Sturm sequences for a spin-1 condensate of 16 atoms

Three boson modes hold 16 atoms with n₊ = n₋, and H = Un₀n₊ + δn₊ + g(a₊†a₋†a₀² + h.c.). Enclose the two lowest levels E₀ and E₁ for
  (a) U = 1, δ = −1, g = 2
  (b) U = 1, δ = 8, g = 1
  (c) U = −1, δ = −1, g = 1

Bounds are rounded outwards (lower ones down, upper ones up), and square roots are rounded up. Percentages come from the rounded numbers as printed, and are rounded up.

(a) In the states with n₊ = k, for k = 0 to 8, H is tridiagonal, and the squared element from k to k + 1 is cₖ = g²(k + 1)²(16 − 2k)(15 − 2k). The diagonal is d = (0, 13, 22, 27, 28, 25, 18, 7, −8), and c = (960, 2912, 4752, 5760, 5600, 4320, 2352, 512). With √c ≤ (31, 54, 69, 75.9, 74.9, 65.8, 48.5, 22.7), Gershgorin gives E₀ ≥ −122.8. Gaussian elimination writes H − E as a sum of squares, weighted by the pivots q₀ = d₀ − E and qₖ₊₁ = dₖ₊₁ − E − cₖ/qₖ. By Sylvester's law of inertia, as many are negative as there are levels below E. They are exact fractions, shown rounded:
E | pivots (rounded) | levels below E
−105 | 105.00, 108.86, 100.25, 84.60, 64.91, 43.73, 24.21, 14.87, 62.57 | 0
−104 | 104.00, 107.77, 98.98, 82.99, 62.59, 39.53, 12.73, −73.78, 102.94 | 1
−68 | 68.00, 66.88, 46.46, −7.28, 887.25, 86.69, 36.17, 9.97, 8.63 | 1
−67 | 67.00, 65.67, 44.66, −12.41, 559.21, 81.99, 32.31, 1.20, −367.46 | 2
So −105 < E₀ < −104 and −68 < E₁ < −67. E₁ − E₀ is 37 to within 2.8%.

(b) The diagonal is d = (0, 22, 40, 54, 64, 70, 72, 70, 64), and c = (240, 728, 1188, 1440, 1400, 1080, 588, 128). With √c ≤ (15.5, 27, 34.5, 38, 37.5, 32.9, 24.3, 11.4), Gershgorin gives E₀ ≥ −21.5.
E | pivots (rounded) | levels below E
−16.3 | 16.30, 23.58, 25.42, 23.57, 19.20, 13.38, 7.57, 8.65, 65.51 | 0
−16.2 | 16.20, 23.39, 25.07, 22.81, 17.07, 4.20, −169.01, 89.68, 78.77 | 1
−2.7 | 2.70, −64.19, 54.04, 34.72, 25.22, 17.19, 11.88, 23.21, 61.18 | 1
−2.6 | 2.60, −67.71, 53.35, 34.33, 24.66, 15.82, 6.34, −20.11, 72.97 | 2
So −16.3 < E₀ < −16.2 and −2.7 < E₁ < −2.6. E₁ − E₀ is 13.6 to within 0.8%.

(c) The diagonal is d = (0, −15, −26, −33, −36, −35, −30, −21, −8), and c = (240, 728, 1188, 1440, 1400, 1080, 588, 128). With √c ≤ (15.5, 27, 34.5, 38, 37.5, 32.9, 24.3, 11.4), Gershgorin gives E₀ ≥ −111.5.
E | pivots (rounded) | levels below E
−99 | 99.00, 81.58, 64.08, 47.46, 32.66, 21.13, 17.89, 45.14, 88.16 | 0
−98 | 98.00, 80.55, 62.96, 46.13, 30.78, 17.52, 6.37, −15.35, 98.34 | 1
−72 | 72.00, 53.67, 32.43, 2.37, −570.92, 39.45, 14.63, 10.80, 52.14 | 1
−71 | 71.00, 52.62, 31.16, −0.12, 12052.06, 35.88, 10.90, −3.93, 95.56 | 2
So −99 < E₀ < −98 and −72 < E₁ < −71. E₁ − E₀ is 27 to within 3.8%.